Stability against breakup of charges (+4, −1, −1, −2) of masses (1, 1, 1, 1) in a plane

Four point charges move in a continuous plane, with H = Σ pᵢ²/2mᵢ + Σᵢ<ⱼ qᵢqⱼ/rᵢⱼ and ħ = 1. Particles 1 to 4 have charges +4, −1, −1, −2 and masses 1, 1, 1, 1. E is the bottom of the spectrum, at zero total momentum, with identical particles symmetric in space. Labels such as 12 name groups of particles. Is there a bound state, and by how much?

All bounds are rounded outwards (lower ones down, upper ones up). Percentages come from the printed numbers and, except the first trial function's, are rounded down.

By the HVZ theorem the continuum starts at the lowest breakup into two fragments. A trial energy proves binding only against lower bounds on those. A fragment with no attraction counts as 0, and a pair with attraction −g/r and ν = 1/mᵢ + 1/mⱼ has −2g²/ν. Triples are bounded below by a verified local energy (Barta) or by their pairs. Upper bounds come from Gaussians or from their own breakups. Rounded outwards:
12, 13: g = 4, ν = 2, energy −16
14: g = 8, ν = 2, energy −64
123: [−28.540, −28.451], at least 77% below its pair 12
124, 134: [−70.550, −70.259], at least 9.7% below its pair 14

The breakups, up to symmetry, are:
fragments | their charges | energy
124 + 3 | +1, −1 | [−70.550, −70.259]
14 + 23 | +2, −2 | −64
123 + 4 | +2, −2 | [−28.540, −28.451]
12 + 34 | +3, −3 | −16
234 + 1 | −4, +4 | 0
The lowest is 124 + 3. If the lowest breakup has oppositely charged fragments, their 1/r tail binds them. Here every breakup is of that type. So the system is bound whatever a trial function gives.

A first trial function is exp(−Σ aᵢⱼrᵢⱼ²), with a₁₂ = a₁₃ = 1.3, a₁₄ = 25 and the rest zero. Its kinetic energy is Σaν ≈ (2 × 1.3 × 2 + 25 × 2) ≈ 55.2. Each ⟨1/r⟩ is √(2π/Ω), where Ω is the pair's resistance in a network of conductances aᵢⱼ: Ω₁₂ = Ω₁₃ = 0.7692, Ω₁₄ = 0.04000, Ω₂₃ = 1.538, Ω₂₄ = Ω₃₄ = 0.8092. The potential energy is −8 × 2.858 − 8 × 12.53 + 2.021 + 4 × 2.787 ≈ −109.9. The total, about −54.7, is 22% short of −70.550.

Sums of such Gaussians, symmetrized and with every aᵢⱼ locally optimized as a random search adds terms, under a growing cap on their widths, give in ball arithmetic the upper bounds U. Margins are relative, and rounded down.
Gaussians | U | margin below −70.550 | below −70.259 (no proof) | seconds
1 | −56.8 | −19.5% | −19.2% | 0.02
3 | −69.2 | −1.92% | −1.51% | 0.08
8 | −72.7 | 3.04% | 3.47% | 0.3
20 | −73.385 | 4.01% | 4.44% | 1
60 | −73.486 | 4.16% | 4.59% | 2.7
200 | −73.493 | 4.17% | 4.60% | 8.7

U first passes −70.550 with eight Gaussians. The system is bound, by at least 2.94. A separate splitting of H into triples gives E ≥ −74.83, so the binding energy is at most 4.58.

In the last trial state (⟨1/r⟩ is rounded so as to raise the energy, and ⟨r⟩ is uncertified):
pairs | qᵢqⱼ | ⟨1/r⟩ | ⟨r⟩ | ⟨r⟩ of the pair alone
12, 13 | −4 | 5.2932 | 0.407 | 0.250
14 | −8 | 15.642 | 0.129 | 0.125
23 | +1 | 2.8776 | 0.584 | –
24, 34 | +2 | 4.4052 | 0.421 | –